An image state outside a metal in a pressing field

The image charge is 1, and its plane lies β = 3 behind the wall, so v = 0.25/(z + 3). In atomic units H = −½ d²/dz² + V on the continuum z > 0, with a hard wall at 0 and V = −v + 0.002z. Enclose E, the lowest level.

Bounds are rounded outwards (lower ones down, upper ones up), and coefficients so as to lower each tangent and raise the parabola. Gaps and percentages come from the printed numbers.

Near 0, v ≈ 1/12 − (1/36)z, and far out v ≈ 0.25/z − 0.75/z². Since V ≥ −0.25/z, the Coulomb level with no nodes, n = 1, gives E ≥ −0.25²/(2·1²) = −1/32. V is convex in 1/z, so it lies above its tangent at z = 5.8, 0.01351 − 0.1759/z. Hence E ≥ 0.01351 − 0.1759²/(2·1²) ≥ −0.00197. V is concave in z², so it lies below the parabola −0.02229 + 0.0002435z² that touches at z = 8.2. Its frequency is ω = √0.000487, so E ≤ −0.02229 + 1.5ω ≤ 0.01082.

The positive function ψ = z (z + 12)^(4.56) exp(−0.413z) has
  Hψ/ψ = V − 0.0852845 + 0.033/z + 2.26328/(z + 12) − 8.1168/(z + 12)².
Interval arithmetic shows that this exceeds 0.0047 everywhere, so by Barta's theorem E does too.
Some values, each from the unrounded v:
z | z·v | V | tangent | parabola | Hψ/ψ
0.2 | 0.0156 | −0.0777 | −0.866 | −0.0223 | 0.133
0.8 | 0.0526 | −0.0642 | −0.206 | −0.0221 | 0.0191
2 | 0.100 | −0.0460 | −0.0744 | −0.0213 | 0.00547
4 | 0.143 | −0.0277 | −0.0305 | −0.0184 | 0.00500
6 | 0.167 | −0.0158 | −0.0158 | −0.0135 | 0.00512
8 | 0.182 | −0.00673 | −0.00848 | −0.00671 | 0.00499
10 | 0.192 | 7.69e-4 | −0.00408 | 0.00206 | 0.00489
20 | 0.217 | 0.0291 | 0.00472 | 0.0751 | 0.00830
40 | 0.233 | 0.0742 | 0.00911 | 0.367 | 0.0302

Temple's E ≥ ⟨H⟩ − variance/(ρ − ⟨H⟩) needs a floor ρ under all but one level. The tangent at z = 10, with n = 2, gives 0.03556 − 0.348²/(2·2²) ≥ 0.02042. That is used as ρ. The trial φ = z (1 + 0.26z)exp(−0.26z) has Hφ = z (0.1014 − 0.008788z)exp(−0.26z) + Vφ, so ⟨H⟩ ≈ 0.01449 − 0.02548 + 0.01648 = 0.00549, the first term being kinetic, with variance 1.06e-5. Subtracting 1.06e-5/0.0149 gives E ≥ 0.00477.

Lehmann's and Ritz's bounds from z (1 + αz)exp(−αz), with a geometric sequence of α chosen afresh in each row. The moments (uncertified) are Ritz's, and the variance is that of the mixture with the highest Temple bound. Gaps are relative to the last ⟨v⟩.
functions | first α | ratio | ⟨z⟩ | ⟨v⟩ | variance | lower | upper | gap/⟨v⟩ | seconds, given the α
1 | 0.26 | – | 8.24 | 0.0255 | 1.1e-5 | 0.00477 | 0.00549 | 0.027 | 0.007
2 | 0.2 | 1.2 | 7.73 | 0.0264 | 3.9e-6 | 0.00503 | 0.00527 | 0.0091 | 0.009
3 | 0.33 | 1.2 | 7.72 | 0.0263 | 4.8e-7 | 0.005205 | 0.005235 | 0.0011 | 0.01
5 | 0.2 | 1.2 | 7.69 | 0.0263 | 1.7e-8 | 0.0052237 | 0.0052249 | 4.6e-5 | 0.01
8 | 0.3 | 1.2 | 7.69 | 0.0263 | 2.3e-10 | 0.005224653 | 0.005224669 | 6.1e-7 | 0.02

So 0.005224653 ≤ E ≤ 0.005224669. Half of the variance comes from z < 17 with one function, and from z < 32 with 8. Relative to ⟨v⟩, the earlier lower bounds fall short of the best upper one by 139% (Coulomb), 27% (tangent) and 2.0% (Barta).

Varying β:
β | tangent | parabola | lower | upper
1.05 | −0.01147 | 0.00577 | −0.004263 | −0.004262
2.1 | −0.00543 | 0.00884 | 0.001891 | 0.001892
3 | −0.00197 | 0.01082 | 0.005224 | 0.005225
4.2 | 0.00132 | 0.01289 | 0.008368 | 0.008369
8.4 | 0.00793 | 0.0175 | 0.014515 | 0.014517